Keeping one direction of a positive remainder for a quartic single well

(a) A particle on the line has H = −d²/dx² + V with V = 4x⁴ + x² + x (ħ²/2m = 1). E₀ is its lowest energy. Compare V with a solvable potential, then improve that bound by the Cauchy–Schwarz inequality.
(b) As in (a), with V = 4x⁴ + 4x² + x.
(c) As in (a), with V = 4x⁴ + 9x² + x.

Bounds are rounded outwards (lower ones down, upper ones up). Percentages come from the rounded numbers as printed.

(a) With the harmonic potential V₀ = 25x²/4, H₀ has levels eₙ = (5/2)(2n + 1). It has φ = e^(−5x²/4) at energy e₀ = 5/2 and a gap Δ = 5 above it. The remainder P = V − V₀ + 13/5 is nonnegative,
  V − V₀ + 13/5 = 4x⁴ − 21x²/4 + x + 13/5 = 4(x² − 3/4)² + (3/4)(x + 2/3)² + 1/60 ≥ 0
and dropping it gives E₀ ≥ 5/2 − 13/5 = −1/10.

Keep instead P ≥ |Pφ⟩⟨Pφ|/⟨P⟩ and H₀ ≥ e₀ + Δ(1 − |φ⟩⟨φ|). Their sum exceeds e₀ by at least the lower eigenvalue δ of a 2 × 2 matrix on the span of φ and Pφ, with trace Δ + ⟨P²⟩/⟨P⟩ and determinant Δ⟨P⟩. Averaging over the normalized φ², x is Gaussian with mean 0 and variance 1/5, so ⟨x⟩ = 0, ⟨x²⟩ = 1/5, ⟨x³⟩ = 0, ⟨x⁴⟩ = 3/25, ⟨x⁵⟩ = 0, ⟨x⁶⟩ = 3/25 and ⟨x⁸⟩ = 21/125. Then
  ⟨P⟩ = ⟨4x⁴ − 21x²/4 + x + 13/5⟩ = 12/25 − 21/20 + 13/5 = 203/100
  ⟨P²⟩ = ⟨16x⁸ − 42x⁶ + 8x⁵ + 3869x⁴/80 − 21x³/2 − 263x²/10 + 26x/5 + 169/25⟩ = 336/125 − 126/25 + 11607/2000 − 263/50 + 169/25 = 9903/2000
  trace = 5 + (9903/2000)/(203/100) = 30203/4060 and determinant = 203/20
so E₀ ≥ −1/10 + δ = −1/10 + 30203/8120 − √((30203/8120)² − 203/20) > 1.699. From above, φ itself gives E₀ ≤ −1/10 + 203/100 = 193/100 = 1.93.

Take ψ = φ = e^(−5(x + 1/10)²/4), so that ψ′/φ = −5x/2 − 1/4. Averaging over the normalized φ², x is Gaussian with mean −1/10 and variance 1/5, so ⟨x⟩ = −1/10, ⟨x²⟩ = 21/100 and ⟨x⁴⟩ = 1321/10000. Then
  kinetic = ⟨25x²/4 + 5x/4 + 1/16⟩ = 21/16 − 1/8 + 1/16 = 5/4
  potential = ⟨4x⁴ + x² + x⟩ = 1321/2500 + 21/100 − 1/10 = 399/625
and E₀ ≤ 5/4 + 399/625 = 4721/2500 < 1.889.

So 1.699 ≤ E₀ ≤ 1.889, a gap of 9.3% of the zero-point energy (2.04). Numerically (uncertified) E₀ ≈ 1.8580. On the same scale the lower bounds −0.100 and 1.699 miss it by 96% and 7.8%, and the upper bounds 1.930 and 1.889 by 3.5% and 1.5%. The projection recovers 92% of what dropping P lost.

(b) With the harmonic potential V₀ = 9x², H₀ has levels eₙ = 3(2n + 1). It has φ = e^(−3x²/2) at energy e₀ = 3 and a gap Δ = 6 above it. The remainder P = V − V₀ + 12/5 is nonnegative,
  V − V₀ + 12/5 = 4x⁴ − 5x² + x + 12/5 = 4(x² − 7/10)² + (3/5)(x + 5/6)² + 7/300 ≥ 0
and dropping it gives E₀ ≥ 3 − 12/5 = 3/5.

Averaging over the normalized φ², x is Gaussian with mean 0 and variance 1/6, so ⟨x⟩ = 0, ⟨x²⟩ = 1/6, ⟨x³⟩ = 0, ⟨x⁴⟩ = 1/12, ⟨x⁵⟩ = 0, ⟨x⁶⟩ = 5/72 and ⟨x⁸⟩ = 35/432. Then
  ⟨P⟩ = ⟨4x⁴ − 5x² + x + 12/5⟩ = 1/3 − 5/6 + 12/5 = 19/10
  ⟨P²⟩ = ⟨16x⁸ − 40x⁶ + 8x⁵ + 221x⁴/5 − 10x³ − 23x² + 24x/5 + 144/25⟩ = 35/27 − 25/9 + 221/60 − 23/6 + 144/25 = 11147/2700
  trace = 6 + (11147/2700)/(19/10) = 41927/5130 and determinant = 57/5
so E₀ ≥ 3/5 + δ = 3/5 + 41927/10260 − √((41927/10260)² − 57/5) > 2.384. From above, φ itself gives E₀ ≤ 3/5 + 19/10 = 5/2 = 2.5.

Take ψ = φ = e^(−3(x + 1/15)²/2), so that ψ′/φ = −3x − 1/5. Averaging over the normalized φ², x is Gaussian with mean −1/15 and variance 1/6, so ⟨x⟩ = −1/15, ⟨x²⟩ = 77/450 and ⟨x⁴⟩ = 17779/202500. Then
  kinetic = ⟨9x² + 6x/5 + 1/25⟩ = 77/50 − 2/25 + 1/25 = 3/2
  potential = ⟨4x⁴ + 4x² + x⟩ = 17779/50625 + 154/225 − 1/15 = 49054/50625
and E₀ ≤ 3/2 + 49054/50625 < 2.469.

So 2.384 ≤ E₀ ≤ 2.469, a gap of 3.4% of the zero-point energy (2.51). Numerically (uncertified) E₀ ≈ 2.4522. On the same scale the lower bounds 0.600 and 2.384 miss it by 74% and 2.7%, and the upper bounds 2.500 and 2.469 by 1.9% and 0.67%. The projection recovers 96% of what dropping P lost.

(c) With the harmonic potential V₀ = 49x²/4, H₀ has levels eₙ = (7/2)(2n + 1). It has φ = e^(−7x²/4) at energy e₀ = 7/2 and a gap Δ = 7 above it. The remainder P = V − V₀ + 4/3 is nonnegative,
  V − V₀ + 4/3 = 4x⁴ − 13x²/4 + x + 4/3 = 4(x² − 1/2)² + (3/4)(x + 2/3)² ≥ 0
and dropping it gives E₀ ≥ 7/2 − 4/3 = 13/6.

Averaging over the normalized φ², x is Gaussian with mean 0 and variance 1/7, so ⟨x⟩ = 0, ⟨x²⟩ = 1/7, ⟨x³⟩ = 0, ⟨x⁴⟩ = 3/49, ⟨x⁵⟩ = 0, ⟨x⁶⟩ = 15/343 and ⟨x⁸⟩ = 15/343. Then
  ⟨P⟩ = ⟨4x⁴ − 13x²/4 + x + 4/3⟩ = 12/49 − 13/28 + 4/3 = 655/588
  ⟨P²⟩ = ⟨16x⁸ − 26x⁶ + 8x⁵ + 1019x⁴/48 − 13x³/2 − 23x²/3 + 8x/3 + 16/9⟩ = 240/343 − 390/343 + 1019/784 − 23/21 + 16/9 = 76309/49392
  trace = 7 + (76309/49392)/(655/588) = 461449/55020 and determinant = 655/84
so E₀ ≥ 13/6 + δ = 13/6 + 461449/110040 − √((461449/110040)² − 655/84) > 3.231. From above, φ itself gives E₀ ≤ 13/6 + 655/588 = 643/196 < 3.281.

So 3.231 ≤ E₀ ≤ 3.281, a gap of 1.5% of the zero-point energy (3.28). Numerically (uncertified) E₀ ≈ 3.2554. On the same scale the lower bounds 2.166 and 3.231 miss it by 33% and 0.74%, and the upper by 0.78%. The projection recovers 98% of what dropping P lost.